Ground-state bootstrap of a soft mode with two components

On the whole of ℝ², with ħ = 1, H = ½(p_x² + p_y²) + V and
  V = 0.25(x² + y²) − 0.1(x² + y²)² + 0.5(x² + y²)³ − 2xy.
Bound the ground energy E₀ on both sides.

Bounds, including derived ones, are rounded outwards (lower ones down, upper ones up). Widths and growth factors come from the printed numbers, and keep two significant digits.

Expanded, V = 0.5x⁶ + 1.5x⁴y² + 1.5x²y⁴ + 0.5y⁶ − 0.1x⁴ − 0.2x²y² − 0.1y⁴ + 0.25x² − 2xy + 0.25y². The ground state is invariant under (x, y) → (−x, −y) and (x, y) → (y, x). The partial derivatives of V are
  V_x = 3x⁵ + 6x³y² + 3xy⁴ − 0.4x³ − 0.4xy² + 0.5x − 2y
  V_y = 3x⁴y + 6x²y³ + 3y⁵ − 0.4x²y − 0.4y³ − 2x + 0.5y
Stationarity, ⟨[H, O]⟩ = 0, gives
  O = xp_x: ⟨p_x²⟩ = 3⟨x⁶⟩ + 6⟨x⁴y²⟩ + 3⟨x²y⁴⟩ − 0.4⟨x⁴⟩ − 0.4⟨x²y²⟩ + 0.5⟨x²⟩ − 2⟨xy⟩
So E₀ = ⟨ε⟩, with ε = 2x⁶ + 6x⁴y² + 6x²y⁴ + 2y⁶ − 0.3x⁴ − 0.6x²y² − 0.3y⁴ + 0.5x² − 4xy + 0.5y².

Every state has ⟨O†O⟩ ≥ 0, and the ground state also has ⟨O†[H, O]⟩ ≥ 0, as O cannot lower its energy. For O = ∂_x + W, with a polynomial W, these are ⟨P⟩ ≥ 0 and ⟨N⟩ ≥ 0, where
  P = xV_x + W² − W_x, N = ½V_xx − 2WV_x + 0.5|∇W|², and likewise in the other variables.

From below:
  O = ∂_x + 1.26x − 0.691y + 0.576x³ + 0.125x²y + 0.528xy² + 0.288y³: P₁ = 3.331776x⁶ + 0.144x⁵y + 6.623881x⁴y² + 0.463776x³y³ + 3.350784x²y⁴ + 0.304128xy⁵ + 0.082944y⁶ + 1.05152x⁴ − 0.481032x³y + 0.75781x²y² − 0.003936xy³ − 0.398016y⁴ + 0.3596x² − 3.99132xy − 0.050519y² − 1.26
  O = ∂_y − 0.691x + 1.26y + 0.288x³ + 0.528x²y + 0.125xy² + 0.576y³: P₂ = 0.082944x⁶ + 0.304128x⁵y + 3.350784x⁴y² + 0.463776x³y³ + 6.623881x²y⁴ + 0.144xy⁵ + 3.331776y⁶ − 0.398016x⁴ − 0.003936x³y + 0.75781x²y² − 0.481032xy³ + 1.05152y⁴ − 0.050519x² − 3.99132xy + 0.3596y² − 1.26
  ε − 0.5P₁ − 0.5P₂ = 0.29264x⁶ − 0.224064x⁵y + 1.0126675x⁴y² − 0.463776x³y³ + 1.0126675x²y⁴ − 0.224064xy⁵ + 0.29264y⁶ − 0.626752x⁴ + 0.242484x³y − 1.35781x²y² + 0.242484xy³ − 0.626752y⁴ + 0.3454595x² − 0.00868xy + 0.3454595y² + 1.26
This equals 1.26 + vᵀGv, where the positive pivots of G's Gaussian elimination show that it is a sum of squares:
  v = (y³, xy², x²y, x³, y, x), G = [0.29264, −0.112032, 0.301, −0.0068, −0.313376, 0.007; −0.112032, 0.4106675, −0.225088, 0.301, 0.114242, −0.339; 0.301, −0.225088, 0.4106675, −0.112032, −0.339905, 0.115; −0.0068, 0.301, −0.112032, 0.29264, 0.006242, −0.313376; −0.313376, 0.114242, −0.339905, 0.006242, 0.3454595, −0.00434; 0.007, −0.339, 0.115, −0.313376, −0.00434, 0.3454595], pivots ≈ 0.29, 0.37, 0.068, 0.047, 0.0043, 0.0048
Hence E₀ ≥ 1.26.

From above:
  O = ∂_x + 3.3x − 0.2y − 0.1x²y + 0.1y³: N₃ = 0.6x⁷y + 0.6x⁵y³ − 0.6x³y⁵ − 0.6xy⁷ − 19.8x⁶ + 1.12x⁵y − 39.6x⁴y² + 2.4x³y³ − 19.8x²y⁴ + 1.28xy⁵ + 10.145x⁴ − 0.06x³y + 11.23x²y² − 0.26xy³ + 1.945y⁴ − 3.88x² + 12.74xy − 1.06y² + 5.715
  O = ∂_y − 0.2x + 3.3y + 0.1x³ − 0.1xy²: N₄ = −0.6x⁷y − 0.6x⁵y³ + 0.6x³y⁵ + 0.6xy⁷ + 1.28x⁵y − 19.8x⁴y² + 2.4x³y³ − 39.6x²y⁴ + 1.12xy⁵ − 19.8y⁶ + 1.945x⁴ − 0.26x³y + 11.23x²y² − 0.06xy³ + 10.145y⁴ − 1.06x² + 12.74xy − 3.88y² + 5.715
  −ε − 0.15N₃ − 0.15N₄ = 0.97x⁶ − 0.36x⁵y + 2.91x⁴y² − 0.72x³y³ + 2.91x²y⁴ − 0.36xy⁵ + 0.97y⁶ − 1.5135x⁴ + 0.048x³y − 2.769x²y² + 0.048xy³ − 1.5135y⁴ + 0.241x² + 0.178xy + 0.241y² − 1.7145
This equals −2.07 + Σ vᵀGv:
  v = (y², x², 1), G = [0.3145, 0.3095, −0.32; 0.3095, 0.3145, −0.32; −0.32, −0.32, 0.3555], pivots ≈ 0.31, 0.0099, 0.027
  v = (y³, xy², x²y, x³, y, x), G = [0.97, −0.18, 0.892, 0.12, −0.914, −0.104; −0.18, 1.126, −0.48, 0.892, 0.128, −0.847; 0.892, −0.48, 1.126, −0.18, −0.847, 0.128; 0.12, 0.892, −0.18, 0.97, −0.104, −0.914; −0.914, 0.128, −0.847, −0.104, 0.881, 0.089; −0.104, −0.847, 0.128, −0.914, 0.089, 0.881], pivots ≈ 0.97, 1.1, 0.22, 0.19, 0.0073, 0.0049
Hence E₀ ≤ 2.07.

Give weight 1 to x and y and weight 3 to each momentum. Both conditions, for all O up to a total weight, and stationarity, for products of two such O, form a semidefinite program in the moments. Its least and greatest ⟨H⟩ bound E₀, and its duals are checked exactly. The width between the bounds is relative to the zero-point energy, E₀ − min V ≈ 1.74.

constraints | free moments | lower | upper | width | seconds
⟨V⟩ with position moments only | 9 | −0.4086 | none | — | 0.02
weight 3, without ⟨O†[H, O]⟩ ≥ 0 | 9 | 1.264 | none | — | 0.03
weight 3 (12 operators) | 12 | 1.264 | 1.77 | 0.29 | 0.07
weight 4 (21 operators) | 21 | 1.306 | 1.343 | 0.021 | 0.1
weight 5 (33 operators) | 31 | 1.32588 | 1.3284 | 0.0014 | 0.2
weight 6 (51 operators) | 42 | 1.326524 | 1.326587 | 3.6×10⁻⁵ | 0.4
weight 7 (75 operators) | 57 | 1.32654936 | 1.32654942 | 3.4×10⁻⁸ | 1

Trial states give E₀ ≤ 1.402 (Hartree product) and E₀ ≤ 1.32654939 (44 oscillator states a variable). The bootstrap's upper bound passes the first at weight 4.

With constraints left out at weight 5, each bound's distance from the opposite end of the best interval, [1.32654936, 1.32654939], grows by the factor in brackets:

restriction | lower | upper
momenta appear in no product | 1.3199 (×9.9) | 1.76 (×230)
no O above weight 3 mixes variables | 1.308 (×28) | 1.52 (×100)
⟨O†O⟩ only without momenta | 0.77 (×830) | 1.47 (×78)
⟨O†[H, O]⟩ ≥ 0 only to weight 4, stationarity kept | 1.32587 (×1.0) | 1.341 (×7.8)
⟨O†O⟩ only to weight 4 | 1.312 (×22) | 1.337 (×5.6)

The same constraints bound other means. The further columns are uncertified.

mean of | certified at weight 5 | a loose optimum at weight 3, without ⟨O†[H, O]⟩ ≥ 0 | Hartree product state
x² | [0.27686, 0.27786] | 0.27 | 0.26
xy | [0.0618, 0.0629] | 0.053 | 0 within 10⁻⁴
x⁴ | [0.2012, 0.2026] | 0.22 | 0.18
p_x² | [1.0010, 1.0029] | 0.95 | 1.00

The covariance of x and y is in [0.0618, 0.0629], so they are correlated. O = x + y − 0.1x³ − 0.14x²y − 0.14xy² − 0.1y³ has zero mean, ⟨O[H, O]⟩ ≤ 0.7651 and ⟨O²⟩ ≥ 0.5316, so E₁ − E₀ ≤ 1.440 (diagonalization gives 1.433). The variance of x is at least 0.276, so the dipole sum rule makes its polarizability at least 4 × 0.276² ≥ 0.304.